Intermediate Hamiltonians for an algebraic well

In the continuum in three dimensions, H = −∇² + V(r) (ħ = 1, mass ½), with V(r) = −20/(1 + r²)^(3/2). Bound the lowest level E with ℓ = 0 and with ℓ = 1, by splitting off a solvable Coulomb Hamiltonian H₀ and projecting the rest on N functions. Errors, in brackets, are relative to the binding energy.

Bounds are rounded outwards (lower ones down, upper ones up), and the Sturmians' κ and Z in the safe direction. Errors come from the printed numbers.

Write H = H₀ + W with W > 0. By Cauchy–Schwarz, W ≥ Σ|i⟩(B⁻¹)ᵢⱼ⟨j| for any N functions, where Bᵢⱼ = ⟨i|1/W|j⟩. Bazley takes H₀'s lowest eigenstates, so the levels are bounded below by those of an N×N matrix, but capped at the first level of H₀ that is left out. Ritz's upper bound uses ⟨i|W|j⟩ in place of B⁻¹. Integrals and eigenvalues are enclosed in interval arithmetic, and errors are measured from the middle of a validated node count's interval. The tables give that matrix's lowest eigenvalue, the cap, and the resulting bounds.

For ℓ = 0, −7.7347634 < E < −7.7347633, and the next level is between −0.9661 and −0.9660. The base potential −8.1/r leaves W = 8.1/r − 20/(1 + r²)^(3/2). H₀'s levels begin −16.4025, −4.100625 and −1.8225, and its first two reduced radial functions are r e^(−81r/20) and (1 − 81r/40)r e^(−81r/40). In the first, ⟨1/W⟩ ≈ 0.371967, whose inverse 2.68841 replaces ⟨W⟩ ≈ 16.5502. For N = 2, with normalized functions, B ≈ [[0.371967, −0.195972], [−0.195972, 0.628305]] and B⁻¹ ≈ [[3.21707, 1.00342], [1.00342, 1.90456]].
N | matrix's lowest | cap | lower | Ritz | lower, next level
1 | −13.714 | −4.100625 | −13.72 (77%) | 0.15 (102%) | −4.11 (325%)
2 | −13.276 | −1.8225 | −13.28 (72%) | −5.28 (32%) | −2.11 (118%)
3 | −13.161 | −6561/6400 | −13.17 (70%) | −5.59 (28%) | −2.11 (118%)
4 | −13.113 | −0.6561 | −13.12 (70%) | −5.70 (26%) | −2.11 (118%)
6 | −13.075 | −0.334745 | −13.08 (69%) | −5.78 (25%) | −2.11 (118%)

The deeper base −39/r, tuned for N = 6, has the levels −380.25, −95.0625 and −42.25. In its lowest state, ⟨1/W⟩ ≈ 0.002079998, whose inverse 480.770 replaces ⟨W⟩ ≈ 740.731. For N = 2, with normalized functions, B ≈ [[0.002079998, −0.0008403225], [−0.0008403225, 0.009252495]] and B⁻¹ ≈ [[499.0820, 45.32721], [45.32721, 112.1956]].
N | matrix's lowest | cap | lower | Ritz | lower, next level
1 | 100.5 | −95.0625 | −95.1 (1130%) | 361 (4770%) | −95.1 (9740%)
2 | −0.137 | −42.25 | −42.3 (447%) | 6.4 (183%) | −42.3 (4280%)
3 | −7.6494 | −1521/64 | −23.8 (208%) | −7.19 (7.0%) | −23.8 (2360%)
4 | −7.865 | −15.21 | −15.21 (97%) | −7.653 (1.1%) | −15.3 (1480%)
6 | −7.865 | −1521/196 | −7.87 (1.7%) | −7.654 (1.0%) | −7.77 (704%)
The cap sets the lower bound on E at N = 1, 2, 3 and 4.

Bound Coulomb states are not complete, but the Sturmians Sₙ, which are r e^(−κr) times Laguerre polynomials orthonormal in the weight 1/r, are. With a base −Z/r, they make H₀ + κ² diagonal, with entries 2κ(n + 1) − Z for n = 0, 1, …. Projecting W on Sₙ/r then proves E ≥ −κ² if that diagonal plus B⁻¹ is positive, and no omitted entry is negative. Any Z ≥ 7.7 keeps W positive, and Z is taken about as large as the omitted entries allow. The Ritz column uses its own κ, at which −κ² is its result. For N = 1, κ = 2.817 and Z = 11.2 give the entries −5.566 and 0.068, and B⁻¹ ≈ 5.56821 lifts the first to 0.0022. For N = 2, κ = 2.7834 and Z = 16.6 give the entries −11.0332, −5.4664 and 0.1004. Then B ≈ [[0.08884688, −0.01273173], [−0.01273173, 0.09226476]], and the sum [[0.449173, 1.58447], [1.58447, 5.59062]] has determinant 0.00061.
N | κ | Z | lower | Sturmian Ritz | time
1 | 2.817 | 11.2 | −7.94 (2.7%) | −6.60 (15%) | 0.1 s
2 | 2.7834 | 16.6 | −7.748 (0.17%) | −7.55 (2.4%) | 0.3 s
3 | 2.78197 | 22 | −7.7394 (0.060%) | −7.7250 (0.13%) | 0.6 s
4 | 2.78141 | 27 | −7.7363 (0.020%) | −7.7250 (0.13%) | 0.7 s
6 | 2.781153 | 38 | −7.734813 (0.00064%) | −7.73407 (0.0090%) | 1.3 s
From below, two Sturmians beat the best result with six bound states.

For ℓ = 1, −2.468269 < E < −2.468268, and the next level is between −0.02691 and −0.02690. With the base −8.1/r, H₀'s levels begin −4.100625, −1.8225 and −6561/6400, and its first two reduced radial functions are r²e^(−81r/40) and (1 − 27r/40)r²e^(−27r/20). In the first, ⟨1/W⟩ ≈ 0.814512, whose inverse 1.22773 replaces ⟨W⟩ ≈ 1.71263. For N = 2, with normalized functions, B ≈ [[0.814512, 0.149219], [0.149219, 0.586960]] and B⁻¹ ≈ [[1.28770, −0.327364], [−0.327364, 1.78692]].
N | matrix's lowest | cap | lower | Ritz | lower, next level
1 | −2.873 | −1.8225 | −2.88 (17%) | −2.387 (3.3%) | −1.83 (6700%)
2 | −2.851 | −6561/6400 | −2.86 (16%) | −2.395 (3.0%) | −1.026 (3710%)
3 | −2.841 | −0.6561 | −2.85 (15%) | −2.397 (2.9%) | −0.657 (2340%)
4 | −2.835 | −0.455625 | −2.84 (15%) | −2.398 (2.8%) | −0.456 (1590%)
6 | −2.831 | −0.256289 | −2.84 (15%) | −2.399 (2.8%) | −0.257 (855%)

The deeper base −25/r, tuned for N = 6, has the levels −625/16, −625/36 and −625/64. In its lowest state, ⟨1/W⟩ ≈ 0.0216411, whose inverse 46.2084 replaces ⟨W⟩ ≈ 62.2563. For N = 2, with normalized functions, B ≈ [[0.0216411, −0.00838862], [−0.00838862, 0.0536552]] and B⁻¹ ≈ [[49.1894, 7.69042], [7.69042, 19.8399]].
N | matrix's lowest | cap | lower | Ritz | lower, next level
1 | 7.146 | −625/36 | −17.4 (605%) | 23.2 (1040%) | −17.4 (64600%)
2 | −2.286 | −625/64 | −9.77 (296%) | −2.13 (14%) | −9.77 (36200%)
3 | −2.47446 | −6.25 | −6.25 (153%) | −2.4607 (0.31%) | −6.25 (23100%)
4 | −2.47457 | −625/144 | −4.35 (76%) | −2.4609 (0.30%) | −4.35 (16100%)
6 | −2.47461 | −625/256 | −2.4747 (0.26%) | −2.4611 (0.29%) | −2.45 (9010%)
The cap sets the lower bound on E at N = 1, 2, 3 and 4.

With Sturmians, the entries are 2κ(n + 2) − Z. For N = 1, κ = 1.619 and Z = 9.7 give the entries −3.224 and 0.014, and B⁻¹ ≈ 3.22432 lifts the first to 0.00032. For N = 2, κ = 1.59 and Z = 12.7 give the entries −6.34, −3.16 and 0.02. Then B ≈ [[0.1535755, 0.02783024], [0.02783024, 0.1274451]], and the sum [[0.439744, −1.48050], [−1.48050, 5.00981]] has determinant 0.011.
N | κ | Z | lower | Sturmian Ritz | time
1 | 1.619 | 9.7 | −2.63 (6.6%) | −1.63 (34%) | 0.1 s
2 | 1.59 | 12.7 | −2.529 (2.5%) | −2.393 (3.0%) | 0.4 s
3 | 1.5784 | 15.7 | −2.492 (0.96%) | −2.408 (2.4%) | 0.5 s
4 | 1.5745 | 18 | −2.480 (0.48%) | −2.421 (1.9%) | 0.5 s
6 | 1.57126 | 25 | −2.46886 (0.024%) | −2.4611 (0.29%) | 1.0 s
From below, six Sturmians beat the best result with six bound states.